Raising a lower bound with batches of operators: two C–H σ bonds and one C–O σ bond of methoxyamine with its C–O bond stretched to 2.00 Å

Methoxyamine (CH₅NO, SMILES CON), with its C–O bond stretched from 1.41 to 2.00 Å. Bond lengths in Å: C–H5, C–H6 1.09. We keep 6 electrons in 6 localized RHF/def2-SVP orbitals, and freeze the other 20. Filled in the mean field: 1 = σ(C–O), 2 = σ(C–H5), 3 = σ(C–H6). Empty: 4 = σ*(C–O), 5 = σ*(C–H5), 6 = σ*(C–H6).

Let a_p and b_p remove an up and a down electron from orbital p, and E_pq = a_p†a_q + b_p†b_q. Then H = Σ h_pq E_pq + ½ Σ (pq|rs) (E_pq E_rs − δ_qr E_ps) is defined by these rounded integrals, with h_pq = h_qp and (pq|rs) = (qp|rs) = (rs|pq). Any others are set to zero. That can drop small repulsion integrals. With that and the rounding, this H is only a model of the active space. Energies are in millihartree.
h11 = −2415, h22 = −2842, h33 = −2842, h44 = −2311, h55 = −1959, h66 = −1959, h12 = −57, h13 = −57, h14 = −278, h15 = −17, h16 = −17, h23 = −151, h24 = −20, h25 = −283, h26 = −44, h34 = −20, h35 = −44, h36 = −283, h45 = −16, h46 = −16, h56 = 1
(11|11) = 620, (11|22) = 317, (11|33) = 317, (11|44) = 522, (11|55) = 314, (11|66) = 314, (22|22) = 707, (22|33) = 409, (22|44) = 417, (22|55) = 635, (22|66) = 411, (33|33) = 707, (33|44) = 417, (33|55) = 411, (33|66) = 635, (44|44) = 551, (44|55) = 413, (44|66) = 413, (55|55) = 626, (55|66) = 412, (66|66) = 626
(12|12) = 10, (13|13) = 10, (14|14) = 173, (15|15) = 10, (16|16) = 10, (23|23) = 16, (24|24) = 27, (25|25) = 152, (26|26) = 19, (34|34) = 27, (35|35) = 19, (36|36) = 152, (45|45) = 23, (46|46) = 23, (56|56) = 20
(11|12) = 18, (11|13) = 18, (11|14) = −111, (11|15) = −9, (11|16) = −9, (11|24) = 26, (11|25) = 56, (11|26) = −6, (11|34) = 26, (11|35) = −6, (11|36) = 56, (11|45) = 20, (11|46) = 20, (11|56) = −12, (22|14) = 105, (22|15) = 25, (22|16) = −7, (22|23) = 18, (22|26) = 6, (22|34) = −14, (22|35) = 29, (22|36) = 93, (22|46) = −26, (33|14) = 105, (33|15) = −7, (33|16) = 25, (33|23) = 18, (33|24) = −14, (33|25) = 93, (33|26) = 29, (33|35) = 6, (33|45) = −26, (44|12) = 14, (44|13) = 14, (44|14) = 9, (44|23) = 7, (44|24) = 16, (44|25) = 96, (44|34) = 16, (44|36) = 96, (44|56) = −14, (55|14) = 103, (55|15) = 21, (55|23) = 11, (55|25) = −10, (55|34) = −8, (55|35) = 21, (55|36) = 96, (55|46) = −20, (66|14) = 103, (66|16) = 21, (66|23) = 11, (66|24) = −8, (66|25) = 96, (66|26) = 21, (66|36) = −10, (66|45) = −20
(12|15) = 6, (12|24) = 16, (12|25) = 12, (12|34) = 6, (12|45) = 12, (13|16) = 6, (13|24) = 6, (13|34) = 16, (13|36) = 12, (13|46) = 12, (14|15) = 13, (14|16) = 13, (14|25) = 37, (14|36) = 37, (14|45) = −10, (14|46) = −10, (15|24) = 10, (15|25) = −7, (15|45) = 12, (16|34) = 10, (16|36) = −7, (16|46) = 12, (23|25) = 8, (23|26) = 15, (23|35) = 15, (23|36) = 8, (23|56) = 13, (24|25) = 6, (24|26) = −7, (24|34) = 11, (24|45) = 21, (24|46) = 6, (25|36) = 40, (25|56) = −6, (26|35) = 13, (26|56) = 16, (34|35) = −7, (34|36) = 6, (34|45) = 6, (34|46) = 21, (35|56) = 16, (36|56) = −6

E₀ is the lowest energy of this finite-basis H for 6 electrons with total spin 0. ⟨H⟩ is linear in the moments γ_pq = ⟨E_pq⟩ and Γ(pq|rs) = ⟨E_pq E_rs⟩ − δ_qr γ_ps, the spin-free one- and two-electron reduced density matrices (RDMs). As H is real, we can take the state to be real, with γ_pq = γ_qp and Γ(pq|rs) = Γ(rs|pq) = Γ(qp|sr). Minimizing ⟨H⟩ over all values of the moments that meet a chosen set of necessary conditions is a semidefinite program, and gives a lower bound (the variational 2-RDM method, or bootstrap).

Our operators are the excitations E_pq, the triplet excitations M_pq = √6 b_p†a_q, the singlet pairs S_pq = b_q a_p + b_p a_q, the triplet pairs T_pq = √6 a_q a_p, the hole pairs S† and T†, and c_p = √2 a_p and c†. The square roots only clear fractions. Averaging a state over all directions of its spin leaves γ and Γ unchanged, so we always do so, for trial states too. Then γ and Γ determine the averages of our operators' products.

The N-representability conditions that we impose are:
- Sum rules, two for the number of electrons and one for the total spin: Σ γ_pp = 6, Σ_r Γ(pq|rr) = 5γ_pq and Σ_r Γ(pr|rq) = −γ_pq.
- Box bounds: 0 ≤ γ_pp ≤ 2, 0 ≤ Γ(pp|qq) ≤ 4, and any other γ is within ±1 and Γ within ±2.
- ⟨A†A⟩ ≥ 0 for each single operator A above.
- The square O†O has ⟨O†O⟩ ≥ 0 for every real combination O of the operators in a chosen basis, so that their moment matrix ⟨A†B⟩ is positive semidefinite. It has a block for each type of operator, and the constant 1 counts as type E. Complete blocks give the P (S, T), Q (S†, T†) and G (E, M) conditions.

This H is small enough to diagonalize, so we do that first. To make a trial state, we take the main kets of the exact lowest state, and optimize and round their amplitudes. This trial state, which we don't normalize, gives an upper bound. In its kets, pq creates the singlet pair a_p†b_q† + a_q†b_p†, and pp creates a_p†b_p†.
ψ = 500|11 22 33⟩ − 102|22 33 44⟩ − 44|11 22 66⟩ − 44|11 33 55⟩ + 22|14 22 33⟩ − 9|11 25 36⟩ − 9|22 33 45⟩ − 9|22 33 46⟩ + 9|22 44 66⟩ + 9|33 44 55⟩ − 7|11 22 44⟩ − 7|11 33 44⟩ + 7|12 33 45⟩ + 7|13 22 46⟩ − 5|11 26 35⟩ − 4|11 22 55⟩ − 4|11 33 66⟩ + 4|11 55 66⟩ − 4|14 22 36⟩ − 4|14 25 33⟩ − 3|11 22 46⟩ + 3|11 23 44⟩ − 3|11 23 55⟩ − 3|11 23 66⟩ − 3|11 33 45⟩ − 3|12 33 55⟩ − 3|13 22 66⟩ + 3|15 22 33⟩ + 3|16 22 33⟩ + 3|22 36 44⟩ + 3|25 33 44⟩ + 2|11 22 45⟩ + 2|11 33 46⟩ − 2|14 22 66⟩ − 2|14 33 55⟩ + 2|25 36 44⟩
Its energy is U ≈ −10135.805, and its correlation energy, counted from its first ket, is 72. The orbitals hold 1.91, 1.98, 1.98, 0.09, 0.02 and 0.02 electrons. By the gap we mean U minus the lower bound, and by a gain or loss a rise or fall of the lower bound. We also solve with complete blocks beforehand, and use that bound and E₀ to judge our progress and decide when to stop.

We start from the 111 operators that come nearest to annihilating ψ, and add 7 by a quick search that, after each solve, takes the candidate with the highest estimated gain per operator. That gives this basis:
Block E: all but the constant, E11, E22, E33, E41, E42, E43, E51, E53, E61, E62 and E63
Block M: all but M42, M51, M52, M53, M61 and M62
Block S: all but S12, S13 and S23
Block S†: all but S44†, S45†, S46†, S55†, S56† and S66†
Block T: all but T12, T13 and T23
Block T†: all but T45†, T46† and T56†
Block c: c4, c5, c6
Block c†: c1†, c2†, c3†
The bound is then −10237.3.

For a large molecule, one solve for each operator is too slow, so here we add batches of up to 5. A candidate is an operator or small group that would give its block a negative eigenvalue at the minimizer, and its square is that of the lowest eigenvector. In each round we shortlist up to 80 candidates, by cheap estimates that use ψ. Choices are made before rounding, and ties or very near ties are broken arbitrarily. Gains, losses and computed bounds follow from the rounded gaps, so a very small gain or loss shows as zero. Moments, matrix entries, weights and other diagnostics are each rounded from unrounded values, so they can disagree in the last digits, or show as zero when small. Numbers are computed in floating point unless they are called proved. Proved bounds are rounded outwards, and the windows between them come from the printed numbers, as do percentages. By the minimizer we mean the optimal moments, taken near their analytic centre if they aren't unique.

If a square averages to −v at the minimizer, forcing it up to zero should raise the bound by about kv²/2, where k is its stiffness. A new operator often gains more than that, since it allows other squares too. One extra solve gives the stiffness of every square: 1/k = gᵀ(∇²Φ)⁻¹g, where g is the gradient of that average with respect to the independent moments, and Φ = −μ Σ log det is the interior-point solver's barrier, summed over the blocks and scalar inequalities, at the central path's point with μ = gap/200.

Candidates can overlap, if they push the minimizer the same way. With C_ij = g_iᵀ(∇²Φ)⁻¹g_j, the overlap of two is C_ij/√(C_ii C_jj), and a batch's joint estimate is the maximum of w·v − wᵀCw/2 over weights w ≥ 0. We fill batches in several ways: by violation per operator, by estimate per operator, by whatever adds most to the joint estimate per operator, and by estimate within each of the two most promising blocks, if that gives a full batch that is new. To offset the factors √6, we divide the violations in blocks M, T and T† by 3 before comparing them. We then solve again for each batch and keep the best. The gains of single candidates and pairs are shown only for comparison, and the pairs are mostly those with the lowest and highest overlaps.

The dual solution is a certificate: it writes ⟨H⟩ as the bound plus nonnegative terms, such as weighted squares. A term's slack is its value in ψ, so the slacks add up to the gap and show where the bound, or ψ, falls short. In a tight certificate, an operator's square can therefore have a large weight only if the operator nearly annihilates ψ. A certificate's split into squares isn't unique, so squares that we quote in different places can come from different splits.

Round 1. The gap is 101.5.
Terms with most slack, taking at most one from each block: the square of E25 + 0.99 E36 + 0.94 E14 + 0.54 E52 + … with weight 63 has 30; the square of M16 − 0.21 M43 + 0.17 M24 + 0.16 M66 + … with weight 100 has 22; the square of S55 + 0.92 S66 − 0.54 S36 + 0.46 S44 + … with weight 54 has 8.
The off-diagonal moments that lower the minimizer's energy most, relative to ψ, are Γ(14|36) = −0.76 (−0.06 in ψ; coefficient 74 in ⟨H⟩, counting every term with this moment), Γ(36|36) = −0.39 (−0.17 in ψ; coefficient 152 in ⟨H⟩) and Γ(14|25) = −0.46 (−0.06 in ψ; coefficient 74 in ⟨H⟩).
The candidates in any of the batches:
add | lowest eigenvector of the enlarged matrix | eigenvalue −v | eigenvector's square in ψ | k | kv²/2 | gain
E41 | 0.7 E36 + 0.4 E14 + 0.4 E41 + 0.4 E25 + … | −0.42 | 0.21 | 430 | 38 | 39.7
E53 | 0.9 E26 − 0.2 E14 + 0.2 E24 + 0.1 E53 + … | −0.025 | 0.043 | 650 | 0.2 | 0.9
E61 | 0.9 E34 + 0.2 E31 − 0.2 E61 − 0.2 E25 + … | −0.050 | 0.10 | 150 | 0.2 | 0.9
E62 | 0.9 E35 − 0.2 E24 − 0.2 E36 + 0.1 E62 + … | −0.027 | 0.038 | 520 | 0.2 | 0.6
E63 | 0.7 E14 + 0.4 E36 + 0.4 E63 + 0.3 E25 + … | −0.32 | 0.29 | 280 | 14 | 27.2
M42 | 0.9 M15 − 0.4 M26 + 0.2 M24 − 0.2 M42 + … | −0.21 | 0.18 | 210 | 4.6 | 9.2
S23 | 0.9 S56 + 0.2 S23 − 0.2 S66 + 0.2 S44 + … | −0.12 | 0.094 | 440 | 3.2 | 5.1
S44† | 0.8 S11† + 0.5 S22† + 0.2 S44† − 0.2 S14† + … | −0.16 | 0.039 | 330 | 4.2 | 10.0
S45† | 0.9 S12† + 0.2 S45† − 0.2 S33† + 0.2 S24† + … | −0.048 | 0.090 | 370 | 0.4 | 0.9
S46† | 0.8 S22† − 0.4 S13† − 0.2 S46† − 0.2 S33† + … | −0.084 | 0.10 | 210 | 0.7 | 1.5
S55† | S22† + 0.2 S55† − 0.1 S25† + 0.1 S33† + … | −0.12 | 0.030 | 1100 | 7.9 | 10.1
S66† | S33† + 0.2 S66† + 0.1 S22† − 0.06 S13† + … | −0.15 | 0.048 | 860 | 10 | 11.6
Some pairs of them:
one | other | overlap | gain from both
E41 | E63 | 0.64 | 53.4
E53 | S23 | 0.36 | 5.2
M42 | S45† | 0.44 | 9.3
S23 | S45† | −0.25 | 6.6
The batches:
filled by | candidates | sum of estimates | joint estimate | gain
most violated | E41; E63; S44†; S66†; S23 | 69.4 | 58 | 78.0
highest estimates | E41; E63; S66†; S55†; M42 | 74.5 | 54 | 72.2
best joint estimate | E41; S44†; S55†; S66†; S23 | 63.3 | 66 | 72.8
block E only | E41; E63; E53; E61; E62 | 52.6 | 37 | 56.6
block S† only | S66†; S55†; S44†; S46†; S45† | 23.2 | 25 | 32.4
We keep E41, E63, S23, S44† and S66†. To see why E36 and E63 go together, note that E36|11 22 66⟩ = E63|11 22 33⟩. These kets have amplitudes −44 and 500 in ψ, so they cancel in E36 + 0.088 E63. Its square averages to 0.0035 in ψ, against 0.019 for E36 alone. The new certificate has E63 in the square of E36 + 0.5 E25 + 0.28 E14 + 0.14 E63 + …, with weight 192, and its cross terms with E63 supply 54 of the coefficient 152 of Γ(36|36) in ⟨H⟩.

Round 2. The gap is 23.52.
Slack in each block or other part of the certificate, leaving out any that rounds to zero: E 6.6, M 6.0, S 5.4, S† 3.9, T 0.4, T† 1.2.
Terms with most slack: the square of M25 + 0.81 M14 + 0.72 M36 + 0.61 M55 + … with weight 18 has 2.6; the square of E25 + 0.57 E36 + 0.28 E14 − 0.18 E15 + … with weight 198 has 2.5.
Off the diagonal, the energy is lowered most by γ36 = 0.028 (−0.004 in ψ; coefficient −566 in ⟨H⟩), Γ(25|25) = −0.27 (−0.17 in ψ; coefficient 152 in ⟨H⟩), Γ(36|36) = −0.22 (−0.17 in ψ; coefficient 152 in ⟨H⟩) and Γ(14|36) = −0.12 (−0.06 in ψ; coefficient 74 in ⟨H⟩).
The candidates in any of the batches:
add | eigenvector | −v | in ψ | k | kv²/2 | gain
1 | 0.7 E14 + 0.5 E36 + 0.2 E15 − 0.1 + … | −0.0089 | 0.0087 | 4800 | 0.19 | 0.49
E11 | 0.7 E14 + 0.6 E36 + 0.2 E41 − 0.06 E11 + … | −0.011 | 0.010 | 5000 | 0.30 | 0.71
E22, E33 | 0.5 E33 − 0.5 E22 + 0.3 E66 − 0.3 E55 + … | −0.048 | 0.0074 | 2600 | 3.0 | 6.69
E42 | 0.9 E15 − 0.3 E26 + 0.2 E34 + 0.1 E42 + … | −0.031 | 0.032 | 1300 | 0.62 | 0.98
M42 | 0.7 M15 − 0.5 M26 + 0.2 M25 − 0.08 M42 + … | −0.025 | 0.038 | 810 | 0.25 | 0.47
M51 | 0.8 M24 − 0.3 M25 + 0.2 M14 − 0.09 M51 + … | −0.039 | 0.037 | 72 | 0.05 | 0.72
M52 | 0.7 M25 + 0.5 M14 + 0.3 M36 − 0.2 M52 + … | −0.17 | 0.082 | 370 | 5.3 | 5.14
M61 | 0.5 M14 − 0.5 M36 + 0.5 M34 − 0.06 M61 + … | −0.018 | 0.018 | 21 | <0.01 | 0.18
M62 | 0.6 M24 − 0.5 M35 + 0.3 M32 + 0.05 M62 + … | −0.016 | 0.028 | 170 | 0.02 | 0.38
S12 | 0.9 S45 − 0.4 S55 + 0.2 S12 + 0.08 S66 + … | −0.061 | 0.045 | 110 | 0.20 | 2.87
S45† | 0.6 S12† − 0.5 S33† + 0.4 S11† + 0.2 S45† + … | −0.046 | 0.037 | 650 | 0.69 | 1.27
S46† | 0.6 S22† − 0.5 S11† − 0.4 S13† − 0.1 S46† + … | −0.035 | 0.029 | 870 | 0.53 | 1.32
S55† | S22† − 0.1 S12† + 0.1 S33† + 0.1 S55† + … | −0.078 | 0.014 | 380 | 1.2 | 5.64
Some pairs of them:
one | other | overlap | gain from both
1 | E11 | 0.94 | 3.56
M51 | S12 | 0.94 | 3.02
M52 | S55† | 0.18 | 9.52
S45† | S46† | −0.19 | 2.92
The batches:
filled by | candidates | sum of estimates | joint estimate | gain
most violated | S55†; S12; M52; S45†; S46† | 7.92 | 6.6 | 12.14
highest estimates | M52; E22, E33; S55†; S45† | 10.19 | 7.3 | 14.03
best joint estimate | M52; S46†; E22, E33; S55† | 10.03 | 7.8 | 14.08
block M only | M52; M42; M51; M62; M61 | 5.62 | 5.4 | 6.89
block E only | E22, E33; E42; E11; 1 | 4.11 | 3.6 | 10.14
We keep E22, E33, M52, S46† and S55†. The sum E22 + E55 counts the electrons in σ(C–H5) and σ*(C–H5) together, and that number fluctuates much less than its parts: its variance is 0.0024 in ψ, against 0.034 for E22 alone. The new certificate has E22 in the square of E66 − 0.98 E22 + 0.98 E33 − 0.9 E55 + …, with weight 69.

Round 3. The gap is 9.44.
Terms with most slack: the square of E25 − 0.76 E21 + 0.72 E36 + 0.61 E45 + … with weight 43 has 1.0; the square of S45 + 0.34 S44 − 0.28 S25 − 0.25 S14 + … with weight 52 has 0.7; the square of S22† + 0.85 S14† + 0.63 S23† − 0.44 S11† + … with weight 49 has 0.5.
The candidates in any of the batches:
add | eigenvector | −v | in ψ | k | kv²/2 | gain
1 | 0.4 E26 + 0.3 E35 + 0.2 E55 − 0.7 + … | −0.0024 | 0.0010 | 62000 | 0.18 | 0.92
E11 | 0.5 E11 + 0.4 E44 − 0.3 E26 − 0.3 E33 + … | −0.014 | 0.0026 | 4600 | 0.45 | 0.92
E42 | 0.6 E36 + 0.4 E26 − 0.3 E25 − 0.06 E42 + … | −0.0069 | 0.0069 | 5500 | 0.13 | 0.28
E43 | 0.7 E35 − 0.4 E16 + 0.4 E25 − 0.07 E43 + … | −0.0089 | 0.0086 | 4700 | 0.19 | 0.31
E51 | 0.5 E36 + 0.4 E14 − 0.4 E25 + 0.05 E51 + … | −0.0039 | 0.0041 | 7700 | 0.06 | 0.21
S12 | 0.8 S45 − 0.5 S55 + 0.3 S56 + 0.09 S12 + … | −0.014 | 0.012 | 3700 | 0.36 | 0.56
S13 | 0.7 S46 + 0.4 S56 + 0.4 S55 + 0.08 S13 + … | −0.012 | 0.0076 | 2200 | 0.16 | 0.30
S45† | 0.7 S33† − 0.4 S12† − 0.4 S11† − 0.1 S45† + … | −0.034 | 0.019 | 1500 | 0.87 | 1.30
Some pairs of them:
one | other | overlap | gain from both
1 | E11 | 0.65 | 0.92
1 | S13 | 0.01 | 1.23
E11 | S12 | 0.16 | 1.38
E42 | E43 | 0.41 | 0.62
The batches:
filled by | candidates | sum of estimates | joint estimate | gain
most violated | S45†; S12; E11; S13; E43 | 2.03 | 1.2 | 2.48
highest estimates | S45†; E11; S12; E43; 1 | 2.05 | 1.1 | 2.21
best joint estimate | S45†; S12; S13; E11; E42 | 1.97 | 1.2 | 2.56
block E only | E11; E43; 1; E42; E51 | 1.01 | 0.60 | 1.99
We keep E11, E42, S12, S13 and S45†. The sum E11 + E44 counts the electrons in σ(C–O) and σ*(C–O) together, and that number fluctuates much less than its parts: its variance is 0.0034 in ψ, against 0.16 for E11 alone. The new certificate has E11 in the square of E14 − 0.88 E11 − 0.72 E44 + 0.45 E66 + …, with weight 53.

Round 4. The gap is 6.88.
The candidates in any of the batches:
add | eigenvector | −v | in ψ | k | kv²/2 | gain
E43 | 0.5 E25 + 0.4 E35 − 0.4 E24 − 0.05 E43 + … | −0.0039 | 0.0049 | 15000 | 0.11 | 0.23
E51 | 0.7 E14 − 0.4 E25 + 0.3 E36 + 0.03 E51 + … | −0.0013 | 0.0020 | 37000 | 0.03 | 0.11
E53 | 0.6 E26 − 0.6 E25 + 0.4 E35 + 0.03 E53 + … | −0.0011 | 0.0021 | 25000 | 0.02 | 0.11
E61 | 0.6 E14 + 0.6 E25 − 0.3 E36 + 0.04 E61 + … | −0.0020 | 0.0019 | 13000 | 0.03 | 0.12
E62 | 0.5 E36 − 0.5 E26 − 0.4 E35 − 0.03 E62 + … | −0.0013 | 0.0025 | 38000 | 0.03 | 0.13
M42 | 0.4 M26 + 0.4 M14 − 0.4 M25 + 0.04 M42 + … | −0.0045 | 0.010 | 2200 | 0.02 | 0.06
M42, M51 | 0.6 M14 + 0.5 M26 − 0.3 M25 − 0.2 M34 + … | −0.0073 | 0.0087 | 1700 | 0.05 | 0.11
M42, M53 | 0.5 M26 − 0.5 M25 − 0.4 M34 − 0.3 M24 + … | −0.0086 | 0.010 | 1700 | 0.06 | 0.17
M51 | 0.7 M14 + 0.4 M26 − 0.3 M25 − 0.03 M51 + … | −0.0043 | 0.0048 | 1900 | 0.02 | 0.05
M61 | 0.7 M14 + 0.3 M26 − 0.3 M36 − 0.03 M61 + … | −0.0028 | 0.0054 | 2800 | 0.01 | 0.04
M62 | 0.6 M35 − 0.5 M36 + 0.3 M15 − 0.03 M62 + … | −0.0048 | 0.0078 | 2500 | 0.03 | 0.10
S56† | 0.8 S23† + 0.3 S13† + 0.3 S12† + 0.04 S56† + … | −0.0038 | 0.0038 | 7600 | 0.05 | 0.10
Some pairs of them:
one | other | overlap | gain from both
E51 | E53 | −0.05 | 0.23
E62 | M42, M53 | 0.08 | 0.31
M42, M51 | M61 | 0.48 | 0.16
M51 | M61 | 0.48 | 0.10
The batches:
filled by | candidates | sum of estimates | joint estimate | gain
most violated | E43; S56†; E61; M62; M42 | 0.24 | 0.18 | 0.60
highest estimates | E43; S56†; E62; E51; M62 | 0.25 | 0.20 | 0.60
best joint estimate | E43; S56†; E51; M42, M51 | 0.24 | 0.21 | 0.56
block E only | E43; E62; E51; E61; E53 | 0.22 | 0.16 | 0.74
block M only | M42, M53; M62; M51; M61 | 0.12 | 0.08 | 0.41
We keep E43, E51, E53, E61 and E62.

With 20 operators added, the bound is −10141.95 and the gap is 6.14. We stop here, because little is left to gain in this way.

To judge what completing one block would gain, we can add up kv²/2 over the negative eigenvectors that it would have at the last minimizer:
block | lowest eigenvalue | Σ kv²/2 | gain
E | 0 | 0 | 0.00
M | −0.0079 | 0.10 | 0.28
S† | −0.0028 | 0.04 | 0.07
T | −0.00043 | 0.01 | 0.02
T† | −0.00083 | 0.02 | 0.04
Completing every block, which gives all of P, Q and G, would leave a gap of 5.73. Adding the T1 and T2 conditions as well, ⟨O†O + OO†⟩ ≥ 0 for every cubic O, would leave 0.743.

Call an orbital full if it holds over 1.5 electrons in ψ, empty if under 0.5, and otherwise half-full. This is what the bound loses when a whole class of operators is taken out of the basis, leaving aside the constant and any linear operators:
block | takes electrons from | puts them into | operators | loss
E | full | full | 9 | 9.38
E | empty | full | 9 | 154.3
E | full | empty | 9 | 143.9
E | empty | empty | 9 | 6.79
M | full | full | 9 | 0.52
M | empty | full | 9 | 5.32
M | full | empty | 4 | 5.15
M | empty | empty | 9 | 0.68
S | full, full | – | 6 | 2.32
S | empty, full | – | 9 | 0.65
S | empty, empty | – | 6 | 2.68
S† | – | full, full | 6 | 4.95
S† | – | empty, full | 9 | 0.88
S† | – | empty, empty | 5 | 4.89
T | empty, full | – | 9 | 0.36
T | empty, empty | – | 3 | 0.02
T† | – | full, full | 3 | 0.04
T† | – | empty, full | 9 | 0.21

The sum-of-squares certificate for the conditions that we chose, rounded to rational numbers and verified in exact arithmetic, proves E₀ ≥ −10141.95. These are some of its main squares:
weight | operator | slack
370 | E36 + 0.16 E25 + 0.11 E14 + 0.1 E63 + … | 0.3
360 | E25 − 0.14 E55 − 0.11 E22 + 0.1 E66 + … | 0.3
134 | E14 − 0.49 E11 − 0.37 E44 + 0.26 E55 + … | 0.4
85 | E33 + 0.98 E66 − 0.87 E22 − 0.84 E55 + … | 0.6
65 | S11† − 0.75 S14† + 0.18 S44† + 0.09 S33† + … | 0.1
52 | S44 + 0.22 S11 + 0.21 S55 + 0.21 S66 + … | 0.2
Since E36 puts an electron into the nearly full σ(C–H6), it nearly annihilates ψ, and its square averages to only 0.019 there.

With the trial state, we have proved −10141.95 ≤ E₀ ≤ −10135.80, a window of 6.15, or 8.5% of ψ's correlation energy. Our earlier diagonalization gave E₀ ≈ −10136.48, so the lower bound is off by 5.47 and the upper by 0.68.